The form factor and mean inverse radius of an electron screened by a frozen 1s cloud, for l = 1

One particle moves in the 3D continuum with H = −½∇² + V, where V = −3/r + (−1/r − 4) exp(−8r). Its lowest state with angular momentum l = 1 is ψ, with energy E₀. Enclose the form factor F = ⟨sin(qr)/(qr)⟩ at q = 1 and the mean inverse radius ⟨1/r⟩, using trial functions that are r exp(−κr) times a polynomial of n terms. Bounds are rounded outwards. Widths are taken from the printed bounds; other table entries, intermediate steps and diagnostics use unrounded values.

The bound τ is rounded up, except where it multiplies another number. The table's energies E are rounded up too.

The cloud's potential is positive, so V ≥ −4/r, and the second l = 1 level is at least that Coulomb problem's, β = −8/9.

Take the radial trial function φ = (1 + r/20)g, with g = r exp(−8r/5). Averages over the density g²r² are [rᵏ exp(−μr)] = (131072/9375)(k + 4)!/(16/5 + μ)^(k + 5). Hφ = hg, with h = 1/(10r) − 119/100 − 8r/125 + (−1/r − 81/20 − r/5) exp(−8r). The squared norm is 1 + 5/32 + 15/2048 = 2383/2048, while [(1 + r/20)h] = 2/25 − 237/200 − 247/1280 − 3/320 − 64/12005 − 656/84035 − 23/67228 − 15/3294172 ≈ −1.32083 and [h²] ≈ 1.50637. So E ≈ −1.1351, which before rounding leaves the variance σ² ≈ 0.0060432. By Temple and Eckart, φ's angle to ψ has tan θ ≤ τ = σ/(β − E) = 0.077738/0.24626 ≈ 0.3157.

Expanding ⟨ψ|A|φ⟩ about either state shows that their means differ by at most τ(Δ + Δ_ψ), where Δ and Δ_ψ are the standard deviations of A in φ and ψ. For A = sin(r)/(r), φ has ⟨A⟩ ≈ 0.6046 and ⟨A²⟩ ≈ 0.43697, so Δ = 0.2671. The gap limits ψ's spread: Aψ's excited part has the energy ½⟨A′²⟩, so Δ_ψ² ≤ ⟨A′²⟩/(2(β − E)) ≤ 0.7125², as |A′| ≤ 1/2. So ⟨A⟩ ≤ 0.6046 + 0.3157×(0.2671 + 0.7125) ≈ 0.9139, and likewise ⟨A⟩ ≥ 0.295.

For A = 1/r, φ has ⟨A⟩ = 9256/11915 ≈ 0.7768 and ⟨A²⟩ = 143744/178725, so Δ = 0.4481. For l = 1, the kinetic energy T obeys T/2 − 4/r ≥ −4, so T ≤ 2(H + 4), and Hardy's 1/r² ≤ 8T/9 gives Δ_ψ² ≤ 5.093 − ⟨A⟩² ≤ 2.207², with the lower bound found next. So ⟨A⟩ ≤ 0.7768 + 0.3157×(0.4481 + 2.207) ≈ 1.62. From below, A ≥ 0 is enough (Weinhold): ⟨A⟩ ≥ ⟨ψ|A|φ⟩²/0.7768 ≥ (0.7768 − 0.3157×0.4481)²/(0.7768(1 + τ²)) ≈ 0.4725.

Each row takes the round κ with the least τ, in a range set by a numerical estimate of ⟨r⟩, with round coefficients up to n = 2 and Ritz vectors beyond, all evaluated in exact rationals. The times leave out the search:
n | κ | ms | E | σ | τ | F in φ | in ψ | ⟨1/r⟩ in φ | in ψ
1 | 8/5 | 0.7 | −1.13294 | 0.0835 | 0.342 | 0.6216 | [0.288, 0.956] | 0.8000 | [0.46, 1.72]
2 | 8/5 | 1 | −1.13514 | 0.0777 | 0.316 | 0.6046 | [0.295, 0.914] | 0.7768 | [0.47, 1.62]
3 | 2 | 2 | −1.13550 | 0.0334 | 0.136 | 0.5947 | [0.461, 0.728] | 0.7658 | [0.63, 1.13]
4 | no smaller τ found | – | – | – | – | – | – | – | –
6 | 9/4 | 5 | −1.13579 | 0.0157 | 0.0636 | 0.5913 | [0.528, 0.654] | 0.7636 | [0.704, 0.929]
8 | 7/3 | 10 | −1.13579 | 0.00299 | 0.0122 | 0.5912 | [0.579, 0.604] | 0.7636 | [0.752, 0.795]
12 | 3 | 16 | −1.13579 | 0.000283 | 0.00115 | 0.5912 | [0.5901, 0.5924] | 0.7636 | [0.7625, 0.7666]

The last intervals are 0.39% and 0.54% of their middles wide. Finite differences (uncertified) give F = 0.5912 and ⟨1/r⟩ = 0.7636, and the rest of the spectrum from −0.504, so β keeps 39% of the gap. The worked φ's true tan θ is 0.026, against 0.32. For F, the true Δ_ψ is 0.274, against the last row's bound of 0.712.